Bazley's bounds for two particles in a three-dimensional trap, with dipolar repulsion

Two particles in ℝ³ have H = ½(p₁² + p₂² + r₁² + r₂²) + V in oscillator units, with V = 100/r³ at distance r. E is the lowest level with relative angular momentum 3 (as for polarized fermions) and an unexcited centre of mass.

Bounds are rounded outwards (lower ones down, upper ones up). Gaps come from the printed numbers.

Write the state as f(r) times the free r³ exp(−r²/4). On f, H = 6 + K + V, and means ⟨…⟩ have the weight r⁸ exp(−r²/2). Here Krᵏ = k rᵏ − k(k + 7) rᵏ⁻², so Kr² = −18 + 2r² and Kr⁴ = −44r² + 4r⁴. ⟨Krᵏ⟩ = 0 and ⟨r⟩ = μ = (128/35)√(2/π) ≈ 2.917978 give ⟨r⁻³⟩ = (1/48)μ, ⟨r⁻¹⟩ = (1/8)μ, ⟨r²⟩ = 9, ⟨r³⟩ = 10μ, ⟨r⁴⟩ = 99, ⟨r⁵⟩ = 120μ, ⟨r⁶⟩ = 1287, ⟨r⁷⟩ = 1680μ, ⟨r⁸⟩ = 19305, ⟨r⁹⟩ = 26880μ and ⟨r¹¹⟩ = 483840μ.

K has eigenfunctions f₀ = 1, f₁ = 1 − (1/9)r² and f₂ = 1 − (2/9)r² + (1/99)r⁴, at 0, 2 and 4, and ⟨f₁²⟩ = ⟨1 − (2/9)r² + (1/81)r⁴⟩ = 1 − 2 + 11/9 = 2/9 and ⟨f₂²⟩ = ⟨1 − (4/9)r² + (62/891)r⁴ − (4/891)r⁶ + (1/9801)r⁸⟩ = 1 − 4 + 62/9 − 52/9 + 65/33 = 8/99. If P projects on the first n, Schwarz's inequality gives Bazley's V ≥ P(PV⁻¹P)⁻¹P. K plus this smaller operator is an n × n matrix with all other levels untouched, so its levels are lower bounds. V⁻¹ = r³/100 needs
⟨f₀|r³|f₀⟩ = ⟨r³⟩ = 10μ
⟨f₀|r³|f₁⟩ = ⟨r³ − (1/9)r⁵⟩ = 10μ − (40/3)μ = −(10/3)μ
⟨f₁|r³|f₁⟩ = ⟨r³ − (2/9)r⁵ + (1/81)r⁷⟩ = 10μ − (80/3)μ + (560/27)μ = (110/27)μ
⟨f₀|r³|f₂⟩ = ⟨r³ − (2/9)r⁵ + (1/99)r⁷⟩ = 10μ − (80/3)μ + (560/33)μ = (10/33)μ
⟨f₁|r³|f₂⟩ = ⟨r³ − (1/3)r⁵ + (31/891)r⁷ − (1/891)r⁹⟩ = 10μ − 40μ + (17360/297)μ − (8960/297)μ = −(170/99)μ
⟨f₂|r³|f₂⟩ = ⟨r³ − (4/9)r⁵ + (62/891)r⁷ − (4/891)r⁹ + (1/9801)r¹¹⟩ = 10μ − (160/3)μ + (34720/297)μ − (35840/297)μ + (17920/363)μ = (7390/3267)μ.
Normalized, V⁻¹ ≈ [[0.2918, −0.2063, 0.03111], [−0.2063, 0.5350, −0.3739], [0.03111, −0.3739, 0.8168]], which is inverted before rounding.
n = 1 gives the level 100/(10μ) ≈ 3.427, but f₁ stays at 2, so only E − 6 ≥ 2.
For n = 2, inverting and adding K gives [[4.7122, 1.8175], [1.8175, 4.5703]], with lowest eigenvalue 4.64125 − √(0.07095² + 1.8175²) ≈ 2.822 < 4, so E − 6 ≥ 2.822.
For n = 3, inverting and adding K gives [[5.2859, 2.7911, 1.0764], [2.7911, 6.2226, 1.8267], [1.0764, 1.8267, 6.0195]], with lowest eigenvalue 2.870 < 6, so E − 6 ≥ 2.870.

From above, ⟨1/r³ − (1/9)/r⟩ = (1/48)μ − (1/72)μ = (1/144)μ and ⟨1/r³ − (2/9)/r + (1/81)r⟩ = (1/48)μ − (1/36)μ + (1/81)μ = (7/1296)μ give the Ritz matrix [[6.0791, 4.2986], [4.2986, 9.0923]], with lowest eigenvalue 7.5857 − √(1.5066² + 4.2986²) ≈ 3.031. Here are the bounds on E − 6, with gaps relative to V's shift of this level, about 2.87.
n | lower | upper | gap
1 | 2.000 | 6.080 | 142%
2 | 2.822 | 3.031 | 7.3%
4 | 2.87382 | 2.87449 | 0.023%
8 | 2.8742755 | 2.8742813 | 0.00020%
16 | 2.87427728 | 2.87427748 | 7.0×10⁻⁶%
32 | 2.87427740749 | 2.87427740761 | 4.2×10⁻⁹%
Altogether 8.87427740749 ≤ E ≤ 8.87427740761.